Is there a gap in a qutrit chain with the move 02 ↔ 11?

Each site of an infinite chain has the states |0⟩, |1⟩, |2⟩, and H = Σhᵢ, where hᵢ acts on 2 consecutive sites as P₁ + 2P₂, with orthogonal projectors on
P₁: 3|02⟩ + 2|11⟩
P₂: the span of |20⟩, |21⟩
Bound Δ, the infimum of the positive spectrum over all finite defects and domain walls between zero-energy states.

All bounds are rounded outwards (lower ones down, upper ones up). The percentage width comes from the printed bounds.

The moves conserve the count N(1) + 2N(2). Up to period 3, the repeating patterns on which no term acts are 0, 2, 01 and 001.

Upper bounds. H maps a finite defect in such patterns only to other shapes and positions of it, and any positive level among these is at least Δ. A search of thousands of defects for low levels gave these examples:
- …000 222… and …000 11 222… form a closed class, which stays in place. On it 13H = [[9,6], [6,4]]. Here there is 1 zero mode, and the next level is 1.
- …000 2 000… and …000 11 000… form a closed class, which stays in place. On it 13H = [[35,6], [6,4]]. Here the lowest level is (39 − √1105)/26 ≤ 0.2215.
- …000 10 222…, …000 111 222… and …000 21 222… form a closed class, which stays in place. On it 13H = [[9,6,0], [6,8,6], [0,6,35]]. Here the lowest level is at most 0.143594, a root of 169x³ − 676x² + 595x − 72.

On 3 sites, h₁+h₂ splits the strings on which it acts into connected classes:
002 011 (and 1 more with this spectrum): [[9,6], [6,4]]/13, eigenvalues 0, 1
020 110: [[35,6], [6,4]]/13, characteristic polynomial 13x² − 39x + 8, eigenvalues (39 − √1105)/26, (39 + √1105)/26
021 102 111: [[35,0,6], [0,9,6], [6,6,8]]/13, characteristic polynomial 169x³ − 676x² + 595x − 72, eigenvalues 0.144, 1.06, 2.79
120 (and 7 more with this spectrum): 2
202 211: [[35,6], [6,30]]/13, eigenvalues 2, 3

A short certificate, checked exactly, is M = 0.45{h₁,h₂} + 0.394{h₂,h₃} + 0.156{h₃,h₄} + 0.6{h₁,h₃} + 0.4{h₂,h₄} + {h₁,h₄} + ΣᵢΣ_P aᵢ(P) g(P) Pᵢ ≥ 0, where h = Σg(P) P:
projector | g | a₁, a₂, a₃, a₄ | g − Σa
P₁ | 1 | 0.355, 0.364, 0.19, 0.039 | 0.052
P₂ | 2 | 0.001, 0.93, 0.75, 0.267 | 0.052
The anticommutators have total weight 1 at each distance up to 3, as in H², and farther terms commute and have products ≥ 0. So the translates of M add up to at most H² − 0.052H, and Δ ≥ 0.052.

Lower bounds. Let εₘ be the least nonzero level of m consecutive terms with open ends. Terms more than 1 apart commute, so their products are ≥ 0, and ‖h‖ ≤ 2. Squaring the block and adding its translates, as Knabe did, then gives Δ ≥ (mεₘ − 2)/(m − 1), which no length below makes positive. More flexibly, a semidefinite program makes Σᵢⱼhᵢhⱼ/(m − |i − j|) − γΣhᵢ/m + Y⊗1 − 1⊗Y ≥ 0 on the block, where Y acts on the excited states of m − 1 terms, within each class of strings that they connect. Over all translates Y cancels and only distant products are missing, so H² ≥ γH and Δ ≥ γ.
m | largest matrix | εₘ ≥ | in the class of | unknowns in Y | γ | seconds
2 | 3 | 0.1435 | 021 | 3 | fails (≈ −0.23) | 0.02
3 | 5 | 0.1435 | 0021 | 22 | 0.143593 | 0.1
4 | 8 | 0.1435 | 00021 | – | not run | 0.04
5 | 13 | 0.1435 | 000021 | – | not run | 0.1
6 | 21 | 0.1435 | 0000021 | – | not run | 0.3
7 | 34 | 0.1435 | 00000021 | – | not run | 0.7

What mattered at m = 3. Each version of that inequality is limited by a worst block state (uncertified), whose products at distance 0, 1, … add up to about the best γ, in units of its energy. With Y = 0 it has 31, 50, 19% of its energy on successive terms (averaged over degenerate states), whereas Y forces equal shares.
version | % of its energy in the leading parts of h | products by distance | γ
Y = 0 | P₁: 68, P₂: 32 | 1.323, −1.754, ≈0 | none
no products beyond distance 1 | P₁: 74, P₂: 26 | 1.263, −1.119 | 0.143593
full | P₁: 74, P₂: 26 | 1.263, −1.119, ≈0 | 0.143593

So 0.143593 ≤ Δ ≤ 0.143594, a width of under 0.001% of the upper bound.